A particle in a polyomino of 17 squares

· · A · · ·
B · C D · ·
E F G H I J
K L M N O ·
· · P Q · ·

A to Q are unit squares. Bound the lowest eigenvalue λ of the continuum −∇² in the lettered region, with ψ = 0 on its walls. How much does λ rise when one square is removed?

Bounds, including those on each rise, are rounded outwards (lower ones down, upper ones up). Gaps and rises come from the printed bounds.

Enlarging the region lowers λ, so the enclosing 6×5 box gives λ ≥ π²(1/36 + 1/25) ≥ 0.6689. Rounding it into a disc of the same area 17 also lowers it (Faber–Krahn), so λ ≥ 2.4048²π/17 ≥ 1.068. Along a wall-to-wall chord of length ℓ, the kinetic energy is at least π²/ℓ² per unit probability. Summed over the axis-parallel chords through a point, 1/ℓ² is 1/36 + 1/25 = 61/900 in G; 1/25 + 1/25 = 2/25 in M; 1/36 + 1/16 = 13/144 in H; 1/25 + 1/16 = 41/400 in N; 1/36 + 1/9 = 5/36 in E; 1/25 + 1/9 = 34/225 in K; and no less in A, B, C, D, F, I, J, L, O, P and Q. So λ ≥ 61π²/900 ≥ 0.6689.

The inscribed 5×2 rectangle EFGHIKLMNO gives λ ≤ 29π²/100 ≤ 2.863. A better trial state mixes the normalized ground states of two rectangles, each extended by zero: u₁ on EFGHIKLMNO (5×2, level 2.863) and u₂ on CDGHMNPQ (2×4, level 3.085). Where they overlap, (∫uᵢuⱼ, ∫∇uᵢ·∇uⱼ) is (0.626, 0.634) for u₁u₂. These are rounded to the safe side, and ψ = 10u₁ + 9u₂ has ∫ψ² ≥ 293.68 and ∫|∇ψ|² ≤ 650.305, so λ ≤ 2.215.

Hersch's method gives each shared edge its own number p, and adds p∫ψ² over that edge to the energy on one side and −p∫ψ² on the other, which changes nothing in total. Each square then separates into intervals with these Robin coefficients at their ends (∞ at walls), and λ is at least the lowest square's level. The table gives each interval's two coefficients and its ground state, with rounded constants and coordinates measured within the square, and adds up the exact levels, each rounded down.

square | x ends: ground state | y ends: ground state | level ≥
A | (∞, ∞): sin(πx) | (−2.89, ∞): sinh(2.87(1−y)) | 9.869 − 8.246 = 1.623
B | (∞, ∞): sin(πx) | (−2.89, ∞): sinh(2.87(1−y)) | 9.869 − 8.246 = 1.623
C | (∞, 0.18): sin(1.68x) | (−1.21, 2.89): sinh(1.09(1−y) + 0.40) | 2.814 − 1.196 = 1.618
D | (−0.18, ∞): sin(1.45(1−x)) | (−1.15, ∞): sinh(0.681(1−y)) | 2.093 − 0.464 = 1.629
E | (∞, −0.94): sin(0.422x) | (0.04, 2.89): sin(1.21(1−y) + 0.40) | 0.177 + 1.459 = 1.636
F | (0.94, −0.95): cosh(0.952x + 2.5) | (0.03, ∞): sin(1.59(1−y)) | −0.906 + 2.527 = 1.621
G | (0.95, 0.04): cos(0.873x − 0.83) | (0.01, 1.21): cos(0.928y − 0.011) | 0.762 + 0.860 = 1.622
H | (−0.04, 1.19): cos(0.886x + 0.045) | (0.02, 1.15): cos(0.919y − 0.022) | 0.784 + 0.843 = 1.627
I | (−1.19, 2.89): sinh(1.07(1−x) + 0.39) | (0.16, ∞): sin(1.67(1−y)) | −1.139 + 2.777 = 1.638
J | (−2.89, ∞): sinh(2.87(1−x)) | (∞, ∞): sin(πy) | −8.246 + 9.869 = 1.623
K | (∞, −1.24): sinh(0.869x) | (∞, −0.04): sin(1.54y) | −0.756 + 2.386 = 1.630
L | (1.24, −0.94): sinh(0.889x + 0.90) | (∞, −0.03): sin(1.55y) | −0.791 + 2.407 = 1.616
M | (0.94, 0.03): cos(0.863x − 0.83) | (1.29, −0.01): cos(0.934y − 0.94) | 0.744 + 0.871 = 1.615
N | (−0.03, 1.16): cos(0.885x + 0.034) | (1.24, −0.02): cos(0.914y − 0.94) | 0.783 + 0.835 = 1.618
O | (−1.16, ∞): sinh(0.704(1−x)) | (∞, −0.16): sin(1.46y) | −0.496 + 2.136 = 1.640
P | (∞, 0.04): sin(1.60x) | (∞, −1.29): sinh(0.960y) | 2.546 − 0.923 = 1.623
Q | (−0.04, ∞): sin(1.54(1−x)) | (∞, −1.24): sinh(0.869y) | 2.386 − 0.756 = 1.630

Hence λ ≥ 1.615, set by M. Subdividing tightens this. Each row below uses the optimal p on its grid for the lower bound, and Rayleigh–Ritz with piecewise biquadratic functions for the upper one. Graded parts grow as 1:3:5:… from both ends.

parts per side | numbers p | functions | lower | upper | gap/upper | time
1 | 22 | 45 | 1.622 | 1.820 | 11% | 9 ms
2 equal | 112 | 225 | 1.693 | 1.798 | 5.8% | 30 ms
4 equal | 496 | 993 | 1.739 | 1.789 | 2.8% | 60 ms
8 equal | 2080 | 4161 | 1.763 | 1.786 | 1.3% | 0.2 s
8 graded | 2080 | 4161 | 1.772 | 1.784 | 0.67% | 0.2 s
16 graded | 8512 | 17025 | 1.7799 | 1.7833 | 0.19% | 1.3 s

The certificate's 1.615 closes 76% of the gap between Faber–Krahn's 1.068 and the upper bound 1.7833.

Removing a square can only raise λ. The same method encloses the new level, here for seven of the squares, favouring the well-occupied ones, beside the (uncertified) probability that each held before. Rises are measured from [1.7799, 1.7833].

removed | probability | lower | upper | rise
G | 20% | 3.481 | 3.499 | 95% to 97%
H | 18% | 3.041 | 3.052 | 70% to 72%
I, which cuts off J | 2.5% | 2.065 | 2.072 | 15% to 17%
L | 4.4% | 2.157 | 2.165 | 20% to 22%
M | 20% | 3.422 | 3.440 | 91% to 94%
N | 18% | 3.019 | 3.031 | 69% to 71%
O | 2.3% | 2.062 | 2.069 | 15% to 17%